# Selected configuration interaction with a rigorous bound on everything left out: 4 electrons in 5 orbitals of [CH₂=CHCH₂···H···SiH₃]⁺ with H1 2.38 Å from C2 and 1.47 Å from Si

The reacting complex [CH₂=CHCH₂···H···SiH₃]⁺, with H1 2.38 Å from C2 and 1.47 Å from Si, in a straight line. Bond lengths in Å: C2–C3 1.49. We keep 4 electrons in 5 localized RHF/6-31G orbitals, and freeze the other 36. Filled in the mean field: 1 = σ(C2–C3), 2 = σ(H1–Si). Empty: 3 = σ*(H1–Si), 4 = π*(C2–C3), 5 = σ*(C2–C3). The exchange integrals (pq|pq) listed below are rounded up, to keep the repulsion positive.

H = Σ h_pq E_pq + ½ Σ (pq|rs) (E_pq E_rs − δ_qr E_ps), where E_pq = a†_p↑ a_q↑ + a†_p↓ a_q↓. It is defined by these rounded integrals, in units of 10 millihartree, with h_pq = h_qp and (pq|rs) = (qp|rs) = (rs|pq). Any others are zero.
h11 = −211, h22 = −164, h33 = −88, h44 = −152, h55 = −109, h12 = −1, h14 = −2, h15 = −4, h23 = −16, h24 = −2, h34 = −2, h45 = −3
(11|11) = 70, (11|22) = 19, (11|33) = 16, (11|44) = 49, (11|55) = 64, (22|22) = 56, (22|33) = 47, (22|44) = 23, (22|55) = 18, (33|33) = 44, (33|44) = 19, (33|55) = 15, (44|44) = 55, (44|55) = 48, (55|55) = 63
(13|13) = 1, (14|14) = 4, (15|15) = 15, (23|23) = 12, (24|24) = 2, (34|34) = 1, (45|45) = 4
(11|13) = −1, (11|14) = −1, (11|15) = 1, (11|23) = 3, (11|24) = 4, (11|45) = 2, (22|14) = 2, (22|15) = 2, (22|23) = 10, (22|24) = −6, (22|34) = −3, (33|14) = 1, (33|15) = 1, (33|23) = 6, (33|24) = −5, (33|34) = −2, (44|14) = 3, (44|15) = 8, (44|23) = 4, (44|24) = 4, (44|34) = −1, (55|14) = −2, (55|15) = −1, (55|23) = 3, (55|24) = 4, (55|45) = 1
(14|15) = 2, (14|45) = 2, (15|24) = 1, (15|45) = −2, (23|24) = −1, (23|34) = −2

Proved bounds are rounded outwards, and the gaps between them come from the printed numbers. Means, estimates and other approximate numbers below are rounded one at a time, so a list of them can miss its exact total in the last digit, and one that shows as zero may just be small.

Let E be the lowest energy of 4 electrons with total spin 0. Diagonalizing H among a few configurations gives an upper bound, and second-order perturbation theory estimates what the others add. The aim is to turn that estimate into a lower bound, without using any matrix element between two of the others. Write n1 = E_11, T12 = E_12 + E_21 and so on.

## A cheap bound that depends only on the occupations

Let δn = n − (2, 2, 0, 0, 0), and let X_pq be δn_p for p = q and T_pq for p < q. Let W = ½ Σ (pq|rs) X_pq X_rs, summed over p ≤ q and r ≤ s. Then H − W is a one-electron operator, which is h plus the mean field's Hartree potential, less its Hartree energy and the self-interaction ½ Σ (pr|rq) E_pq:
H − W = −582 − 78 δn1 − 49 δn2 + 9 δn3 − 41 δn4 + 14 δn5 − T12 − 1.5 T13 + T15 + 2 T23 − 4 T24 − 6 T34 − 0.5 T45
Completing the square on each T in W leaves a screened repulsion between the δn alone. Rounded, with its diagonal lowered until an exact Cholesky factorization shows that W − W′ is a sum of squares, it is
W′ = 26.5 δn1² + 12.5 δn2² + 12.5 δn3² + 19 δn4² + 23.5 δn5² + 31 δn1 δn2 + 27 δn1 δn3 + 40 δn1 δn4 + 51 δn1 δn5 + 25 δn2 δn3 + 29 δn2 δn4 + 31 δn2 δn5 + 26 δn3 δn4 + 26 δn3 δn5 + 40 δn4 δn5
Squaring a_p ± a_q and its adjoint shows that ±T_pq is at most n_p + n_q, at most 4 − n_p − n_q, and so at most 2. Bound each T in H − W by the first of these if the mean field puts fewer than two electrons in p and q, by the second if it puts more, and otherwise by 2. Then H ≥ M, where
M = −599 − 77 δn1 − 48 δn2 + 3 δn3 − 47.5 δn4 + 13.5 δn5 + W′

From here on, write the occupations in a row, and measure energies from that of the mean-field determinant 22000, which is −548. M is −51 there, so it is a poor bound by itself. But it is positive for most occupations, and only seven of the 45 ways to occupy the orbitals with this spin have M ≤ 0:
22000: −51, 21100: 0, 21010: −48, 20110: 0, 20020: −40, 12010: −16, 11020: −13

## Completing the square on the coupling

Let P project on some chosen occupations, with all their spin couplings, and Q on the rest. Take an energy L below the M of all the rest, and let D = Q (M − L) Q and C = Q H P. Then
H − L = (D + C)† D⁻¹ (D + C) + Q (H − M) Q + [P (H − L) P − C† D⁻¹ C].
The first two terms are nonnegative, so E ≥ L whenever the small matrix in brackets is. That matrix is second-order perturbation theory, with M in its denominators in place of the true energies. In each round below, the matrix in brackets was checked to be positive in exact arithmetic, and the upper bound, which is the lowest eigenvalue of PHP rounded up, was checked too. We stop if the two bounds differ by less than 1 millihartree plus 12% of the upper bound's size. Start with P as the occupations just listed.

## Round 1

P has seven states. The upper bound is −0.09, and the highest L that works is −5.07. The lowest eigenvector x of the matrix in brackets has its main weights of about 1.00 on 22000.
For the main occupations outside P, the table shows the length v of the part of Hx that has them, the mean energy H̄ of that part, and how much it lowers the energy of x in perturbation theory and in the bound. The table has up to ten of them, those for which its last column is largest.

| occupations | v | H̄ | M | v²/(H̄ − L) | v²/(M − L) |
| --- | --- | --- | --- | --- | --- |
| 20200 | 12.08 | 126.0 | 51 | 1.11 | 2.60 |
| 12100 | 1.38 | 114.0 | 41 | 0.02 | 0.04 |
| 12001 | 1.40 | 109.0 | 38.5 | 0.02 | 0.04 |
| 11011 | 1.95 | 146.0 | 41.5 | 0.03 | 0.08 |
| 10021 | 0.20 | 244.0 | 49.5 | 0.00 | 0.00 |
| 02200 | 1.00 | 308.0 | 157 | 0.00 | 0.01 |
| 02020 | 3.95 | 115.0 | 30 | 0.13 | 0.44 |
| 02011 | 2.76 | 147.0 | 75.5 | 0.05 | 0.09 |
| 02002 | 15.02 | 193.0 | 126 | 1.14 | 1.72 |
| 01102 | 0.25 | 266.0 | 175 | 0.00 | 0.00 |

Summed over everything outside P, with unrounded values, the energy of x is lowered by about 2.49 in perturbation theory and by 5.04 in the bound.
In the table, the difference is largest for 20200, 02020 and 02002, so move those into P.

## Round 2

P has ten states. The upper bound is −2.46, and the highest L that works is −2.78. The lowest eigenvector x of the matrix in brackets has its main weights of about 0.98 on 22000.

Summed over everything outside P, with unrounded values, the energy of x is lowered by about 0.14 in perturbation theory and by 0.32 in the bound.
The two bounds are now close, so stop here.

## Result

So −550.78 ≤ E ≤ −550.46 is proved for this Hamiltonian. The window is 0.32 wide (about 3.2 millihartree), against the 2.46 by which the upper bound lies below the mean-field determinant. Diagonalizing in floating point gives E ≈ −550.60, which isn't part of the proof.

# The same method for two Si–H σ bonds of the anion [CH-]1C[SiH2]1

The anion C₂H₅Si⁻ (SMILES [CH-]1C[SiH2]1, with its heavy atoms numbered from the left). Bond lengths in Å: Si–H7 1.49; Si–H8 1.48. We keep 4 electrons in 4 localized RHF/6-31G orbitals, and freeze the other 28. Filled in the mean field: 1 = σ(Si–H7), 2 = σ(Si–H8). Empty: 3 = σ*(Si–H8), 4 = σ*(Si–H7). The exchange integrals (pq|pq) listed below are rounded up, to keep the repulsion positive.

H = Σ h_pq E_pq + ½ Σ (pq|rs) (E_pq E_rs − δ_qr E_ps), where E_pq = a†_p↑ a_q↑ + a†_p↓ a_q↓. It is defined by these rounded integrals, in units of 5 millihartree, with h_pq = h_qp and (pq|rs) = (qp|rs) = (rs|pq). Any others are zero.
h11 = −286, h22 = −287, h33 = −155, h44 = −150, h12 = −18, h13 = −11, h14 = 1, h23 = 2, h24 = −11, h34 = −19
(11|11) = 111, (11|22) = 54, (11|33) = 59, (11|44) = 96, (22|22) = 112, (22|33) = 98, (22|44) = 60, (33|33) = 93, (33|44) = 63, (44|44) = 92
(12|12) = 2, (13|13) = 4, (14|14) = 24, (23|23) = 24, (24|24) = 4, (34|34) = 5
(11|12) = 2, (11|13) = −1, (11|14) = −17, (11|23) = 9, (11|24) = 8, (11|34) = 6, (22|12) = 1, (22|13) = 7, (22|14) = 9, (22|23) = −18, (22|24) = −2, (22|34) = 6, (33|12) = 1, (33|13) = 5, (33|14) = 9, (33|23) = −13, (33|24) = −1, (33|34) = 4, (44|12) = 1, (44|13) = −1, (44|14) = −12, (44|23) = 9, (44|24) = 5, (44|34) = 4
(12|13) = 2, (12|14) = 2, (12|23) = 2, (12|24) = 2, (12|34) = 2, (13|14) = 3, (13|23) = −1, (13|24) = 1, (13|34) = 3, (14|23) = 2, (14|24) = −1, (14|34) = −2, (23|24) = 3, (23|34) = −2, (24|34) = 3

Let E be the lowest energy of 4 electrons with total spin 0.

## A cheap bound that depends only on the occupations

Let δn = n − (2, 2, 0, 0), and let X_pq be δn_p for p = q and T_pq for p < q. Let W = ½ Σ (pq|rs) X_pq X_rs, summed over p ≤ q and r ≤ s. Then H − W is a one-electron operator, which is h plus the mean field's Hartree potential, less its Hartree energy and the self-interaction ½ Σ (pr|rq) E_pq:
H − W = −767 − 26.5 δn1 − 26 δn2 + 96 δn3 + 99.5 δn4 − 12.5 T12 − T13 − 3 T14 − 3 T23 − 0.5 T24 − 2 T34
Completing the square on each T in W leaves a screened repulsion between the δn alone. Rounded, with its diagonal lowered until an exact Cholesky factorization shows that W − W′ is a sum of squares, it is
W′ = 41.5 δn1² + 40.5 δn2² + 38 δn3² + 38 δn4² + 67 δn1 δn2 + 69 δn1 δn3 + 77 δn1 δn4 + 77 δn2 δn3 + 69 δn2 δn4 + 71 δn3 δn4
Squaring a_p ± a_q and its adjoint shows that ±T_pq is at most n_p + n_q, at most 4 − n_p − n_q, and so at most 2. Bound each T in H − W by the first of these if the mean field puts fewer than two electrons in p and q, by the second if it puts more, and otherwise by 2. Then H ≥ M, where
M = −782 − 14 δn1 − 13.5 δn2 + 94 δn3 + 97.5 δn4 + W′

From here on, write the occupations in a row, and measure energies from that of the mean-field determinant 2200, which is −711. M is −71 there, so it is a poor bound by itself. But it is positive for most occupations, and only one of the 19 ways to occupy the orbitals with this spin has M ≤ 0:
2200: −71

## Completing the square on the coupling

In each round below, the matrix in brackets was checked to be positive in exact arithmetic, and the upper bound, which is the lowest eigenvalue of PHP rounded up, was checked too. Start with P as the occupations just listed.

## Round 1

P has one state. The upper bound is 0.00, and the highest L that works is −7.56. The lowest eigenvector x of the matrix in brackets has its main weights of about 1.00 on 2200.

| occupations | v | H̄ | M | v²/(H̄ − L) | v²/(M − L) |
| --- | --- | --- | --- | --- | --- |
| 2101 | 1.41 | 151.0 | 49.5 | 0.01 | 0.03 |
| 2020 | 24.00 | 261.0 | 150 | 2.14 | 3.66 |
| 2011 | 4.24 | 295.0 | 164.5 | 0.06 | 0.10 |
| 2002 | 4.00 | 378.0 | 189 | 0.04 | 0.08 |
| 1120 | 1.41 | 263.0 | 153.5 | 0.01 | 0.01 |
| 1111 | 3.46 | 282.5 | 152 | 0.04 | 0.08 |
| 1102 | 1.41 | 270.0 | 160.5 | 0.01 | 0.01 |
| 0220 | 4.00 | 376.0 | 187 | 0.04 | 0.08 |
| 0211 | 4.24 | 300.0 | 169.5 | 0.06 | 0.10 |
| 0202 | 24.00 | 273.0 | 162 | 2.05 | 3.40 |

Summed over everything outside P, with unrounded values, the energy of x is lowered by about 4.47 in perturbation theory and by 7.56 in the bound.
In the table, the difference is largest for 2020 and 0202, so move those into P.

## Round 2

P has three states. The upper bound is −4.24, and the highest L that works is −4.99. The lowest eigenvector x of the matrix in brackets has its main weights of about 0.98 on 2200.

| occupations | v | H̄ | M | v²/(H̄ − L) | v²/(M − L) |
| --- | --- | --- | --- | --- | --- |
| 2110 | 0.66 | 150.0 | 38 | 0.00 | 0.01 |
| 2101 | 1.92 | 151.0 | 49.5 | 0.02 | 0.07 |
| 2011 | 5.00 | 295.0 | 164.5 | 0.08 | 0.15 |
| 2002 | 3.32 | 378.0 | 189 | 0.03 | 0.06 |
| 1120 | 3.12 | 263.0 | 153.5 | 0.04 | 0.06 |
| 1111 | 3.51 | 266.4 | 152 | 0.05 | 0.08 |
| 1102 | 3.17 | 270.0 | 160.5 | 0.04 | 0.06 |
| 0220 | 3.33 | 376.0 | 187 | 0.03 | 0.06 |
| 0211 | 4.96 | 300.0 | 169.5 | 0.08 | 0.14 |
| 0022 | 4.38 | 528.0 | 383 | 0.04 | 0.05 |

Summed over everything outside P, with unrounded values, the energy of x is lowered by about 0.41 in perturbation theory and by 0.75 in the bound.
In the table, the difference is largest for 2101, 2011, 2002, 1120, 1111, 1102, 0220, 0211 and 0022, so move those into P.

## Round 3

P has 13 states. The upper bound is −4.62, and the highest L that works is −4.66. The lowest eigenvector x of the matrix in brackets has its main weights of about 0.98 on 2200.

Summed over everything outside P, with unrounded values, the energy of x is lowered by about 0.01 in perturbation theory and by 0.03 in the bound.
The two bounds are now close, so stop here.

## Result

So −715.66 ≤ E ≤ −715.62 is proved for this Hamiltonian. The window is 0.04 wide (about 0.20 millihartree), against the 4.62 by which the upper bound lies below the mean-field determinant. Diagonalizing in floating point gives E ≈ −715.63, which isn't part of the proof.

# The same method for two Si–H σ bonds of the anion [CH-]1C[SiH2]1 with its Si–H8 bond stretched to 2.55 Å

The anion C₂H₅Si⁻ (SMILES [CH-]1C[SiH2]1, with its heavy atoms numbered from the left), with its Si–H8 bond stretched from 1.48 to 2.55 Å. Bond lengths in Å: Si–H7 1.49. We keep 4 electrons in 4 localized RHF/6-31G orbitals, and freeze the other 28. Filled in the mean field: 1 = σ(Si–H7), 2 = σ(Si–H8). Empty: 3 = σ*(Si–H8), 4 = σ*(Si–H7). The exchange integrals (pq|pq) listed below are rounded up, to keep the repulsion positive.

H = Σ h_pq E_pq + ½ Σ (pq|rs) (E_pq E_rs − δ_qr E_ps), where E_pq = a†_p↑ a_q↑ + a†_p↓ a_q↓. It is defined by these rounded integrals, in units of 5 millihartree, with h_pq = h_qp and (pq|rs) = (qp|rs) = (rs|pq). Any others are zero.
h11 = −272, h22 = −199, h33 = −154, h44 = −139, h12 = −5, h13 = −7, h14 = 5, h23 = −4, h24 = −9, h34 = −21
(11|11) = 110, (11|22) = 42, (11|33) = 57, (11|44) = 99, (22|22) = 86, (22|33) = 67, (22|44) = 47, (33|33) = 70, (33|44) = 59, (44|44) = 95
(12|12) = 2, (13|13) = 5, (14|14) = 25, (23|23) = 19, (24|24) = 4, (34|34) = 6
(11|12) = −3, (11|14) = −15, (11|23) = 11, (11|24) = 9, (11|34) = −2, (22|12) = 2, (22|13) = 4, (22|14) = 5, (22|23) = −16, (22|24) = −5, (22|34) = 8, (33|12) = 2, (33|13) = 1, (33|14) = 8, (33|24) = −1, (33|34) = 3, (44|12) = −2, (44|13) = 1, (44|14) = −13, (44|23) = 10, (44|24) = 8, (44|34) = −1
(12|13) = 2, (12|14) = 4, (12|23) = 1, (12|34) = 2, (13|24) = 1, (13|34) = 4, (14|23) = 2, (14|24) = −2, (14|34) = 2, (23|24) = 6, (23|34) = −3

Let E be the lowest energy of 4 electrons with total spin 0.

## A cheap bound that depends only on the occupations

Let δn = n − (2, 2, 0, 0), and let X_pq be δn_p for p = q and T_pq for p < q. Let W = ½ Σ (pq|rs) X_pq X_rs, summed over p ≤ q and r ≤ s. Then H − W is a one-electron operator, which is h plus the mean field's Hartree potential, less its Hartree energy and the self-interaction ½ Σ (pr|rq) E_pq:
H − W = −635 − 39 δn1 + 1.5 δn2 + 44 δn3 + 88 δn4 − 5.5 T12 − T13 − 3 T14 − 7 T23 − 3 T24 − 13 T34
Completing the square on each T in W leaves a screened repulsion between the δn alone. Rounded, with its diagonal lowered until an exact Cholesky factorization shows that W − W′ is a sum of squares, it is
W′ = 41.5 δn1² + 32.5 δn2² + 32.5 δn3² + 37 δn4² + 55 δn1 δn2 + 63 δn1 δn3 + 76 δn1 δn4 + 63 δn2 δn3 + 58 δn2 δn4 + 64 δn3 δn4
Squaring a_p ± a_q and its adjoint shows that ±T_pq is at most n_p + n_q, at most 4 − n_p − n_q, and so at most 2. Bound each T in H − W by the first of these if the mean field puts fewer than two electrons in p and q, by the second if it puts more, and otherwise by 2. Then H ≥ M, where
M = −663 − 33.5 δn1 + 7 δn2 + 31 δn3 + 75 δn4 + W′

From here on, write the occupations in a row, and measure energies from that of the mean-field determinant 2200, which is −582. M is −81 there, so it is a poor bound by itself. But it is positive for most occupations, and only five of the 19 ways to occupy the orbitals with this spin have M ≤ 0:
2200: −81, 2110: −55, 2101: −1.5, 2020: −25, 1210: −5.5

## Completing the square on the coupling

In each round below, the matrix in brackets was checked to be positive in exact arithmetic, and the upper bound, which is the lowest eigenvalue of PHP rounded up, was checked too. Start with P as the occupations just listed.

## Round 1

P has five states. The upper bound is −2.91, and the highest L that works is −12.58. The lowest eigenvector x of the matrix in brackets has its main weights of about 0.93 on 2200 and 0.05 on 2020.

| occupations | v | H̄ | M | v²/(H̄ − L) | v²/(M − L) |
| --- | --- | --- | --- | --- | --- |
| 2011 | 17.66 | 202.0 | 32.5 | 1.45 | 6.92 |
| 2002 | 3.94 | 311.0 | 101 | 0.05 | 0.14 |
| 1201 | 0.54 | 155.0 | 30 | 0.00 | 0.01 |
| 1120 | 1.30 | 141.0 | 14.5 | 0.01 | 0.06 |
| 1111 | 3.88 | 190.7 | 54 | 0.07 | 0.23 |
| 1102 | 4.01 | 235.0 | 104.5 | 0.06 | 0.14 |
| 0220 | 4.11 | 262.0 | 92 | 0.06 | 0.16 |
| 0202 | 23.66 | 267.0 | 146 | 2.00 | 3.53 |
| 0112 | 2.12 | 334.0 | 168 | 0.01 | 0.02 |
| 0022 | 5.85 | 385.0 | 194 | 0.09 | 0.17 |

Summed over everything outside P, with unrounded values, the energy of x is lowered by about 3.82 in perturbation theory and by 11.38 in the bound.
In the table, the difference is largest for 2011 and 0202, so move those into P.

## Round 2

P has seven states. The upper bound is −5.99, and the highest L that works is −6.97. The lowest eigenvector x of the matrix in brackets has its main weights of about 0.95 on 2200 and 0.03 on 2020.

| occupations | v | H̄ | M | v²/(H̄ − L) | v²/(M − L) |
| --- | --- | --- | --- | --- | --- |
| 2002 | 5.91 | 311.0 | 101 | 0.11 | 0.32 |
| 1120 | 0.89 | 141.0 | 14.5 | 0.01 | 0.04 |
| 1111 | 3.10 | 193.4 | 54 | 0.05 | 0.16 |
| 1102 | 3.54 | 235.0 | 104.5 | 0.05 | 0.11 |
| 1021 | 1.00 | 278.0 | 82 | 0.00 | 0.01 |
| 1012 | 1.28 | 320.0 | 136.5 | 0.01 | 0.01 |
| 0220 | 3.84 | 262.0 | 92 | 0.05 | 0.15 |
| 0211 | 1.17 | 247.0 | 113.5 | 0.01 | 0.01 |
| 0112 | 1.73 | 334.0 | 168 | 0.01 | 0.02 |
| 0022 | 5.95 | 385.0 | 194 | 0.09 | 0.18 |

Summed over everything outside P, with unrounded values, the energy of x is lowered by about 0.39 in perturbation theory and by 1.02 in the bound.
In the table, the difference is largest for 2002, 1111, 1102, 0220 and 0022, so move those into P.

## Round 3

P has 13 states. The upper bound is −6.33, and the highest L that works is −6.42. The lowest eigenvector x of the matrix in brackets has its main weights of about 0.95 on 2200 and 0.03 on 2020.

Summed over everything outside P, with unrounded values, the energy of x is lowered by about 0.03 in perturbation theory and by 0.08 in the bound.
The two bounds are now close, so stop here.

## Result

So −588.42 ≤ E ≤ −588.33 is proved for this Hamiltonian. The window is 0.09 wide (about 0.45 millihartree), against the 6.33 by which the upper bound lies below the mean-field determinant. Diagonalizing in floating point gives E ≈ −588.37, which isn't part of the proof.

# The same method for 7 electrons in 5 orbitals of the radical cation of 2-azetidinone

C₃H₅NO⁺, the radical cation of 2-azetidinone (SMILES O=C1CCN1, with its heavy atoms numbered from the left). Bond lengths in Å: C2–C3 1.59; C2–N 1.35. We keep 7 electrons in 5 localized ROHF/6-31G orbitals of the doublet, and freeze the other 30. Filled in the mean field: 1 = sp(O), 2 = σ(C2–C3), 3 = π(C2–N). Half filled: 4 = p(O). Empty: 5 = σ*(C2–C3). The exchange integrals (pq|pq) listed below are rounded up, to keep the repulsion positive.

H = Σ h_pq E_pq + ½ Σ (pq|rs) (E_pq E_rs − δ_qr E_ps), where E_pq = a†_p↑ a_q↑ + a†_p↓ a_q↓. It is defined by these rounded integrals, in millihartree, with h_pq = h_qp and (pq|rs) = (qp|rs) = (rs|pq). Any others are zero.
h11 = −3750, h22 = −3218, h33 = −2649, h44 = −3347, h55 = −2208, h12 = 8, h13 = 1, h14 = −14, h15 = −9, h23 = −19, h24 = −239, h25 = −263, h34 = 60, h35 = −15, h45 = 184
(11|11) = 907, (11|22) = 313, (11|33) = 217, (11|44) = 695, (11|55) = 271, (22|22) = 623, (22|33) = 321, (22|44) = 373, (22|55) = 575, (33|33) = 585, (33|44) = 257, (33|55) = 307, (44|44) = 695, (44|55) = 330, (55|55) = 600
(12|12) = 8, (13|13) = 2, (14|14) = 102, (15|15) = 7, (23|23) = 7, (24|24) = 64, (25|25) = 138, (34|34) = 5, (35|35) = 4, (45|45) = 37
(11|12) = 7, (11|13) = −3, (11|14) = −1, (11|15) = 12, (11|23) = −8, (11|24) = 129, (11|25) = 30, (11|34) = −25, (11|35) = 4, (11|45) = −99, (22|12) = −7, (22|14) = 12, (22|15) = −9, (22|23) = 7, (22|24) = −68, (22|25) = 60, (22|34) = −5, (22|35) = 1, (22|45) = 9, (33|12) = −2, (33|13) = 2, (33|14) = −3, (33|15) = 2, (33|23) = 4, (33|24) = −19, (33|25) = 47, (33|34) = 15, (33|35) = 2, (33|45) = −7, (44|12) = 1, (44|13) = −1, (44|15) = 6, (44|23) = −7, (44|24) = 113, (44|25) = 30, (44|34) = −24, (44|35) = 4, (44|45) = −85, (55|12) = −5, (55|14) = 8, (55|15) = −7, (55|23) = 7, (55|24) = −78, (55|34) = −4, (55|45) = 38
(12|13) = −1, (12|14) = 25, (12|15) = −4, (12|24) = 2, (12|25) = −4, (13|14) = −5, (13|15) = 1, (13|23) = −1, (13|35) = −1, (14|15) = −22, (14|24) = −3, (14|25) = 1, (14|45) = 1, (15|24) = 4, (15|25) = −1, (15|45) = −2, (23|24) = −5, (23|25) = −1, (23|35) = 4, (23|45) = 3, (24|25) = 13, (24|34) = −7, (24|35) = 1, (24|45) = −37, (25|35) = 3, (25|45) = −45, (34|35) = −1, (34|45) = 4, (35|45) = −2

Let E be the lowest energy of 7 electrons with total spin 1/2.

## A cheap bound that depends only on the occupations

Let δn = n − (2, 2, 2, 1, 0), and let X_pq be δn_p for p = q and T_pq for p < q. Let W = ½ Σ (pq|rs) X_pq X_rs, summed over p ≤ q and r ≤ s. Then H − W is a one-electron operator, which is h plus the mean field's Hartree potential, less its Hartree energy and the self-interaction ½ Σ (pr|rq) E_pq:
H − W = −14870 − 694 δn1 − 751 δn2 − 447.5 δn3 − 453.5 δn4 + 35 δn5 + 7.5 T12 − 1.5 T13 + 2.5 T14 + 6.5 T15 − 23 T23 − 54.5 T24 + 29.5 T25 + 16.5 T34 − 66.5 T45
Completing the square on each T in W leaves a screened repulsion between the δn alone. Rounded, with its diagonal lowered until an exact Cholesky factorization shows that W − W′ is a sum of squares, it is
W′ = 244.5 δn1² + 217 δn2² + 253 δn3² + 195.5 δn4² + 228 δn5² + 369 δn1 δn2 + 272 δn1 δn3 + 354 δn1 δn4 + 384 δn1 δn5 + 305 δn2 δn3 + 409 δn2 δn4 + 431 δn2 δn5 + 307 δn3 δn4 + 313 δn3 δn5 + 417 δn4 δn5
Squaring a_p ± a_q and its adjoint shows that ±T_pq is at most n_p + n_q, at most 4 − n_p − n_q, and so at most 2. Bound each T in H − W by the first of these if the mean field puts fewer than two electrons in p and q, by the second if it puts more, and otherwise by 2. Then H ≥ M, where
M = −15082 − 682.5 δn1 − 666 δn2 − 406.5 δn3 − 446.5 δn4 − 31.5 δn5 + W′

From here on, write the occupations in a row, and measure energies from that of the mean-field determinant 22210, which is −14617. M is −465 there, so it is a poor bound by itself. But it is positive for most occupations, and only five of the 30 ways to occupy the orbitals with this spin have M ≤ 0:
22210: −465, 22201: −43.5, 22120: −363.5, 21220: −242, 12220: −143

## Completing the square on the coupling

In each round below, the matrix in brackets was checked to be positive in exact arithmetic, and the upper bound, which is the lowest eigenvalue of PHP rounded up, was checked too. Start with P as the occupations just listed.

## Round 1

P has five states. The upper bound is 0.0, and the highest L that works is −41.0. The lowest eigenvector x of the matrix in brackets has its main weights of about 0.98 on 22210.

| occupations | v | H̄ | M | v²/(H̄ − L) | v²/(M − L) |
| --- | --- | --- | --- | --- | --- |
| 22111 | 10.3 | 728 | 78 | 0.1 | 0.9 |
| 21211 | 76.7 | 790 | 183.5 | 7.1 | 26.2 |
| 21202 | 47.5 | 1696 | 622 | 1.3 | 3.4 |
| 21112 | 5.3 | 1607 | 743.5 | 0.0 | 0.0 |
| 20221 | 5.3 | 1330 | 417.5 | 0.0 | 0.1 |
| 20212 | 132.7 | 1722 | 860 | 10.0 | 19.5 |
| 12211 | 2.7 | 1296 | 274.5 | 0.0 | 0.0 |
| 11221 | 6.5 | 1058 | 498.5 | 0.0 | 0.1 |
| 02221 | 32.4 | 1781 | 764.5 | 0.6 | 1.3 |
| 02212 | 9.3 | 3256 | 1191 | 0.0 | 0.1 |

Summed over everything outside P, with unrounded values, the energy of x is lowered by about 19.2 in perturbation theory and by 51.7 in the bound.
In the table, the difference is largest for 21211 and 20212, so move those into P.

## Round 2

P has eight states. The upper bound is −14.2, and the highest L that works is −20.9. The lowest eigenvector x of the matrix in brackets has its main weights of about 0.99 on 22210.

| occupations | v | H̄ | M | v²/(H̄ − L) | v²/(M − L) |
| --- | --- | --- | --- | --- | --- |
| 22111 | 9.3 | 738 | 78 | 0.1 | 0.9 |
| 22102 | 2.9 | 1753 | 532.5 | 0.0 | 0.0 |
| 22012 | 3.5 | 1971 | 957 | 0.0 | 0.0 |
| 21202 | 56.8 | 1696 | 622 | 1.9 | 5.0 |
| 20221 | 13.5 | 1330 | 417.5 | 0.1 | 0.4 |
| 20122 | 4.4 | 2003 | 961.5 | 0.0 | 0.0 |
| 12211 | 1.7 | 1266 | 274.5 | 0.0 | 0.0 |
| 11221 | 5.2 | 1061 | 498.5 | 0.0 | 0.1 |
| 02221 | 22.4 | 1781 | 764.5 | 0.3 | 0.6 |
| 02212 | 6.8 | 3256 | 1191 | 0.0 | 0.0 |

Summed over everything outside P, with unrounded values, the energy of x is lowered by about 2.5 in perturbation theory and by 7.1 in the bound.
In the table, the difference is largest for 22111 and 21202, so move those into P.

## Round 3

P has eleven states. The upper bound is −16.0, and the highest L that works is −17.4. The lowest eigenvector x of the matrix in brackets has its main weights of about 0.99 on 22210.

Summed over everything outside P, with unrounded values, the energy of x is lowered by about 0.5 in perturbation theory and by 1.3 in the bound.
The two bounds are now close, so stop here.

## Result

So −14634.4 ≤ E ≤ −14633.0 is proved for this Hamiltonian. The window is 1.4 millihartree wide, against the 16 by which the upper bound lies below the mean-field determinant. Diagonalizing in floating point gives E ≈ −14633.6, which isn't part of the proof.